Gap of a valence-bond solid of spin 3

An infinite chain repeats the sites A, B, of spins 3, 3. H = Σhᵢ has P(4) + 3P(5) + 2P(6) on AB and 2P(4) + P(5) + P(6) on BA, where P(J) projects two neighbours on total spin J. Bound the bulk gap Δ.

All bounds are rounded outwards (lower ones down, upper ones up). The percentage width comes from the printed bounds, as does the percentage after “at least”, which is rounded down.

The ground state Ω has n = 3, 3 spin-½ singlets on AB, BA, which caps J at 3, 3, and is unique by the AKLT argument. With x = Sᵢ·Sᵢ₊₁:
AB: J = 0, 1, 2, 3, 4, 5, 6 has x = −12, −11, −9, −6, −2, 3, 9, so h = (x + 12)(x + 11)(x + 9)(x + 6)(23x² − 419x + 2040)/7484400
BA: J = 0, 1, 2, 3, 4, 5, 6 has x = −12, −11, −9, −6, −2, 3, 9, so h = (x + 12)(x + 11)(x + 9)(x + 6)(49x² − 610x + 1554)/3742200

Upper bounds. The single mode ΣuᵢSᵢᶻΩ is orthogonal to Ω. Sᵢᶻ raises a bond's total spin J by at most 1, so the bond costs K|uᵢ − uᵢ₊₁|², with K the product of the top J's probability, the mean squared matrix element and the first penalty. Correlations are ⟨SᵢᶻSⱼᶻ⟩ = (Sᵢ+1)(Sⱼ+1)/3 times −n/(n+2) for each bond between.
bond | J: probability | squared element | K | −n/(n+2)
AB | 0: 1/7, 1: 12/35, 2: 12/35, 3: 6/35 | 3 → 4: 11/7 | 66/245 | −3/5
BA | 0: 1/7, 1: 12/35, 2: 12/35, 3: 6/35 | 3 → 4: 11/7 | 132/245 | −3/5
For uᵢ = (−1)ⁱ a cell has energy 792/245 and squared norm 40, so Δ ≤ 99/1225. Optimizing a plane wave that alters Ω's matrix-product tensors on 1, 2 sites (24, 152 parameters, 0.1 s) gives Δ ≤ 0.0714, 0.0442 at a phase per cell of 0. On 1 site, waves with Sᶻ = 0, 1, 2 give 0.0714, 0.0714, 0.192.

On three sites the penalized spins of the two bonds overlap by 6j symbols. The lowest sectors of h₁ + h₂ with several states in which both bonds can be penalized:
sites | total spin | bond spins | overlaps | least nonzero level
ABA | 1 | 4 × 4 | [[3/14]] | 98E² − 294E + 187 = 0, E = (21 − √67)/14
ABA | 2 | 4,5 × 4,5 | [[1/2,1/7], [1/7,1/42]] | 57624E⁴ − 403368E³ + 942466E² − 844074E + 245025 = 0, E = 0.5829
ABA | 3 | 4,5,6 × 4,5,6 | [[97/154,17√11/154,3√13/154], [17√11/154,3/28,√143/924], [3√13/154,√143/924,1/924]] | 0.2337
ABA | 4 | 4,5,6 × 4,5,6 | [[9/22,13√429/462,√195/66], [13√429/462,23/84,√55/132], [√195/66,√55/132,1/132]] | 0.04403
ABA | 5 | 4,5,6 × 4,5,6 | [[−23/154,2√11/11,3√10/22], [2√11/11,1/2,√110/66], [3√10/22,√110/66,1/33]] | 0.5281
ABA | 6 | 4,5,6 × 4,5,6 | [[−13/22,1/√22,3√6/11], [1/√22,2/3,2√33/33], [3√6/11,2√33/33,1/11]] | 726E⁴ − 7260E³ + 25262E² − 35653E + 17115 = 0, E = 1.053
BAB has the same least levels as ABA.
Over all sectors, listed or not, the nonzero levels are at least 0.044 on ABA and BAB. As H² ≥ Σ(hᵢ + hᵢ₊₁)² − Σhᵢ², and h² is at most its largest weight times h, H² ≥ γH holds with γ, set by AB, equal to 0.044 + 0.044 − 3, which is not positive.

Lower bounds. Let εₘ be the least nonzero level of m consecutive terms with open ends. Terms more than 1 apart commute, so their products are ≥ 0, and ‖h‖ ≤ 3. Squaring the block and adding its translates, as Knabe did, then gives Δ ≥ (mεₘ − 3)/(m − 1), which no length below makes positive. More flexibly, a semidefinite program makes Σᵢⱼhᵢhⱼ/(m − |i − j|) − γΣhᵢ/m + Y⊗1 − 1⊗Y ≥ 0 on the block, where Y acts on the excited states of m − 1 terms, within each total spin. Over all translates Y cancels and only distant products are missing, so H² ≥ γH and Δ ≥ γ.
m | largest matrix | εₘ ≥ | its total spin and sites | unknowns in Y | γ | seconds
2 | 7 | 0.0440 | 4, ABA | 6 | fails (≈ −1.5) | 0.07
3 | 33 | 0.0388 | 1, ABAB | 180 | fails (≈ −0.18) | 0.4
4 | 189 | 0.0432 | 4, ABABA | 5786 | 0.0154 | 47

What mattered at m = 4. Each version of that inequality is limited by a worst block state (uncertified), whose products at distance 0, 1, … add up to about the best γ, in units of its energy. With Y = 0 it has 13, 37, 37, 13% of its energy on successive terms (averaged over degenerate states), whereas Y forces equal shares, on average over where the block starts.
version | % of its energy in the leading parts of h | products by distance | γ
Y = 0 | AB(4): 43, BA(4): 43, AB(5): 11, BA(5): 2, the rest: 1 | 1.649, −2.146, 0.169, 0.013 | none
no products beyond distance 1 | AB(4): 33, BA(4): 30, BA(5): 19, AB(5): 15, the rest: 3 | 1.626, −2.147 | none
full | AB(4): 51, BA(4): 27, BA(5): 14, AB(5): 7, the rest: 1 | 1.4195, −1.6776, 0.2643, 0.0093 | 0.0154

So 0.0154 ≤ Δ ≤ 0.0442, a width of 65% of the upper bound. The bound from the best explicit u above is too high by at least 82%.